FH₃¹¹⁺ as an irregular planar cluster: a two-sided bound from Temple's inequality, with the next level bounded by Sturmians

An electron moves around these fixed nuclei, with positions (x, y, z) in bohr:
  1: charge 9 at (0, 0, 0)
  2: charge 1 at (0.05, 0.25, 0)
  3: charge 1 at (−0.24, 0.38, 0)
  4: charge 1 at (0.28, 0.37, 0)
E is the ground-state energy. In atomic units, without the constant repulsion between the nuclei, H = −∇²/2 + V, where V is the sum over the nuclei of −(charge)/(distance from the nucleus). Write Δ for ∇².
A variational calculation with many Gaussians gives E ≈ −48.803 (computed). It guides the search, but the proof does not rely on it. The task is to bound E from both sides, without a basis set. Proved bounds are rounded outwards at each step, and the window comes from the printed bounds.

Let E₁ be the next level among states that are even in z, as the lowest one is. On these states (H − E)(H − E₁) ≥ 0, as no level lies between. For a trial state with mean ⟨H⟩ < E₁ and variance σ² = ⟨H²⟩ − ⟨H⟩², that gives
  ⟨H⟩ − σ²/(E₁ − ⟨H⟩) ≤ E ≤ ⟨H⟩ (Temple's inequality).
E₁ may be replaced by a proved lower bound that is still above ⟨H⟩, but not by a variational estimate, which is too high. So first bound E₁ from below.

Let T = (k² − ∇²)/2. By the Birman–Schwinger principle, H has as many levels below −k²/2 as −kT⁻¹V has eigenvalues above k. For one nucleus of charge Z, that operator's eigenvalues are Z/n, and its eigenfunctions are the Sturmians of shell n, which are hydrogen-like orbitals that all have the exponent k. Keep the shells n ≤ N on each nucleus, and raise its other eigenvalues to Z/(N + 1). In the inner product ⟨f|T|g⟩, that gives
  −kT⁻¹V ≤ C + F,
where the number C is the sum of Z/(N + 1) over the nuclei, and F is the sum of Z(1/n − 1/(N + 1)) times the projection on each shell that is kept. F has finite rank, so its eigenvalues are those of a small matrix of the Sturmians' overlaps. These are polynomials times exponentials, such as (1 + kR) exp(−kR) for two 1s Sturmians a distance R apart. If C plus F's second largest eigenvalue on these states is at most k, then E₁ ≥ −k²/2. Here are the smallest such k, rounded up, as shells are added:
  N | size of the matrix | C | k | F's two largest eigenvalues | −k²/2, rounded down
  1 | 4 | 6.000 | 6.69 | 4.681, 0.684 | −23
  2 | 16 | 4.000 | 6.24 | 6.472, 2.238 | −20
One more step, not shown, raises the bound by less than 5% of its distance from the computed E, so it is not kept. At k = 6.24, the condition was verified in interval arithmetic, which proves E₁ ≥ −20.

Terms that are alike share a coefficient, and are written as sums:
  Σ is over all the nuclei
  Σ_A is over nucleus 1
  Σ_B is over nucleus 2
  Σ_K is over the pair (1, 2), 0.25 apart
  Σ_T is over the triple (1, 2, 3)
Inside a sum, a, b and d are the electron's distances from the first, second and third nucleus. So |∇a| = 1 and Δa = 2/a, and c = ∇a·∇b is the cosine of the angle between the directions to the two nuclei. Also r² = x² + y² + z².

Now take ψ = P, with P a combination of Slater-like functions, so that Hψ = VP − ΔP/2. The variance is the mean square of Hψ/ψ − ⟨H⟩, the deviation of the local energy. The tables of regions show where that is large, but do not steer the search. Each round scans a fixed list of functions, with exponents and constants sized from the variational calculation, skipping any that are nearly combinations of those in use. Of the candidates that do not raise ⟨H⟩ too far, it keeps the one that gives the least σ². The others shown are sampled afterwards, favouring a low σ² or ⟨H⟩ but leaving out near-ties with the one kept. These rounds are only computed, and the last state is then treated rigorously.

Using the computed E, draw an exponent at random near 0.9√(−2E), and round it. Start with equal orbitals on all the nuclei, P = Σ(exp(−9.1a)).
Then ⟨H⟩ ≈ −25.2 and σ² ≈ 2600. Temple's correction is about 2600/5.2 ≈ 500.

Round 1. The variance comes from these regions:
  region | probability | share of σ² | mean deviation there
  within 0.1 of nucleus 1 | 6% | 5% | −45
  within 0.1 of nucleus 2 | 8% | 23% | 43
  within 0.1 of nucleus 3 | 5% | 30% | 80
  within 0.1 of nucleus 4 | 5% | 30% | 80
  in between | 69% | 11% | −11
  over 0.3 from every nucleus | 7% | 1% | −18
Some of the candidates have these Laplacians:
  f = Σ_B(exp(−9.1a)), Δf = Σ_B((82.81 − 18.2/a) exp(−9.1a)).
  f = Σ_K(exp(−7.28a − 1.82b)), Δf = Σ_K((−14.56/a − 3.64/b + 3.3124(17 + 8c)) exp(−7.28a − 1.82b)).
  f = Σ_B(a² exp(−15a)), Δf = Σ_B((6 − 90a + 225a²) exp(−15a)).
  f = Σ_A(exp(−9.1a)), Δf = Σ_A((82.81 − 18.2/a) exp(−9.1a)).
With the coefficients that minimize σ² for each of the 90 candidates, the results include:
  function | its coefficient | ⟨H⟩ | σ²
  Σ_B(exp(−9.1a)) | no gain (meaning under about 1%)
  Σ_K(exp(−7.28a − 1.82b)) | 280 | −47.51 | 186
  Σ_B(a² exp(−15a)) | 290 | −28.35 | 950
  Σ_A(exp(−9.1a)) | 120 | −48.70 | 6.11
Keep Σ_A(exp(−9.1a)). Rounded, P = Σ(exp(−9.1a)) + 100 Σ_A(exp(−9.1a)).
Then ⟨H⟩ ≈ −48.71 and σ² ≈ 6.2. Temple's correction is about 6.2/29 ≈ 0.21.

Round 2. The variance comes from these regions:
  region | probability | share of σ² | mean deviation there
  within 0.1 of nucleus 1 | 27% | 12% | 0.5
  within 0.1 of nucleus 2 | 1% | 18% | −9
  within 0.1 of nucleus 3 | under 0.5% | 6% | 13
  within 0.1 of nucleus 4 | under 0.5% | 7% | 15
  in between | 65% | 51% | −0.3
  over 0.3 from every nucleus | 7% | 6% | 2.1
Some of the candidates have these Laplacians:
  f = y exp(−15√(0.05 + r²)), Δf = (225r²y/(0.05 + r²) + 15r²y/((0.05 + r²)√(0.05 + r²)) − 75y/√(0.05 + r²)) exp(−15√(0.05 + r²)).
  f = Σ_K(ab exp(−4.55a − 4.55b)), Δf = Σ_K((2a/b + 2b/a − 9.1a(2 + c) − 9.1b(2 + c) + 2c + 41.405ab(1 + c)) exp(−4.55a − 4.55b)).
  f = Σ_K(exp(−9.1a)/(0.5 + b)), Δf = Σ_K((−18.2/(a(0.5 + b)) + 82.81/(0.5 + b) − 2/(b(0.5 + b)²) + 18.2c/(0.5 + b)² + 2/(0.5 + b)³) exp(−9.1a)).
With the coefficients that minimize σ² for each of the 89 candidates, the results include:
  function | its coefficient | ⟨H⟩ | σ²
  y exp(−15√(0.05 + r²)) | 630 | −48.777 | 2.97
  Σ_K(ab exp(−4.55a − 4.55b)) | no gain
  Σ_T(abd exp(−3.1a − 3.1b − 3.1d)) | no gain
  Σ_K(exp(−7.28a − 1.82b)) | 28 | −48.760 | 2.50
  Σ_K(exp(−9.1a)/(0.5 + b)) | 26 | −48.766 | 2.82
Keep Σ_K(exp(−7.28a − 1.82b)). Rounded, P = Σ(exp(−9.1a)) + 160 Σ_A(exp(−9.1a)) + 30 Σ_K(exp(−7.28a − 1.82b)).
Then ⟨H⟩ ≈ −48.762 and σ² ≈ 2.5. Temple's correction is about 2.5/29 ≈ 0.086.
One more round finds a smaller σ², but it is below the search's preset floor on σ², so that state is not kept, and the search stops.

For the last state kept, integration with interval arithmetic on boxes, with separate bounds at the nuclei and far away, gives −48.7683 ≤ ⟨H⟩ ≤ −48.7549 and σ² ≤ 2.54. Temple's correction is at most 2.54/28.7 ≤ 0.0886, which proves −48.8569 ≤ E ≤ −48.7549, a window of 0.10.